Four spin-½ bosons on Haldane's sphere at 2l = 4 with softened Coulomb repulsion, total spin 0

N = 4 spin-½ bosons share the 5 orbitals of one Landau level on a sphere, a finite shell with l = 2. That is the value 2l = (3/2) N − 2 of Halperin's singlet ν = 2/3 state. With n_m the number of pairs of angular momentum 2l − m (spin triplets for even m, singlets otherwise), and Haldane's pseudopotentials V_m as coefficients,
H = 0.4118 n₀ + 0.3616 n₁ + 0.332 n₂ + 0.3153 n₃ + 0.3077 n₄.
These are the rounded values for 1/√(r² + 4) (in units of e²/εℓ) in the n = 0 Landau level, with r the chord in magnetic lengths ℓ and radius √2. There is no neutralizing background. Bound the lowest energy E with total spin S = 0.

After allowing for any numerical error, bounds are rounded outwards (lower ones down, upper ones up), and the certificate's constant down. Gaps come from the printed numbers.

The 5 numbers n_m ≥ 0 sum to 6, of which S(S + 1)/2 + 3N(N − 2)/8 = 3 are triplets. Spread evenly over the pair states they give 2.1779, the mean energy of all 50 states with S = S_z = 0. The best S = 0 vector in 29 occupation states (6 ms) gives E ≤ 2.0558. Gaps to the upper bound are given as shares of the 0.1221 gained below that mean.

Minimizing ⟨H⟩ over mean n_m, under conditions that every state obeys, bounds E from below. The rank-k density multipole has the square G_k = 4 + 2 Σ R_k(m) n_m ≥ 0, where the 6j symbol in R_k(m) = 5(−1)^m{2 2 4−m; 2 2 k} makes it a polynomial in x = (4 − m)(5 − m)/12 − 1: R₁ = x, R₂ = (12 x² + x − 4)/7. The spin density gives G′_k = 12 + 2 (Σ_triplet − 3 Σ_singlet) R_k n_m ≥ 0.
With G₁ alone, the minimum 2.0530 has n₁ = 2.4, n₂ = 3 and n₃ = 0.6, where R₁ ≈ 0, −0.500, −0.833 and G₁ = 0.
Each row gives the bound, and the multipole that its minimum violates most (relative to its constant term), both from unrounded n_m.
conditions | E ≥ | gap | worst multipole | time
G_k, k ≤ 1 | 2.0530 | 2.3% | all ≥ 0 | <1 ms
all G_k, G′_k | 2.0530 | 2.3% | all ≥ 0 | <1 ms
Onsager's choice, subtracting the potential's own multipole expansion, gives 2.0492 (gap 5.4%).

A rounded certificate for the full linear program subtracts
0.0278 G₁ − 0.0018 (triplets − 3)
from H, leaving the constant −0.11660 and pair energies ≥ 0.36160. So E ≥ 6·0.36160 − 0.11660 ≥ 2.0530. The best trial state's excess of 0.0028 over that sits, by unrounded values, in n₄ (91%) and n₀ (9%).

In all, 2.0530 ≤ E ≤ 2.0558.

The mean n_m at each optimum, and the structure factor from all the unrounded n_m (uncertified):
m | x | spread evenly | linear program | best trial
0 | 0.67 | 1.80 | 0 | 0.02
1 | 0 | 2.10 | 2.40 | 2.81
2 | −0.50 | 1.00 | 3.00 | 2.26
3 | −0.83 | 0.90 | 0.60 | 0.19
4 | −1.00 | 0.20 | 0 | 0.72
G_k/4 for k = 1, …, 4, linear program: 0, 0.14, 1.43, 1.14.
Best trial: 0.00, 0.37, 0.79, 1.52.

The same conditions, spin by spin:
S | E ≥ | E ≤
0 | 2.0530 | 2.0558
1 | 2.0511 | 2.0741
2 | 2.0603 | 2.0882
The ground state must have S = 0 or 1. A Zeeman term −B S_z forces S = 2 when B > 0.0371, and can't when 0 ≤ B < 0.0022.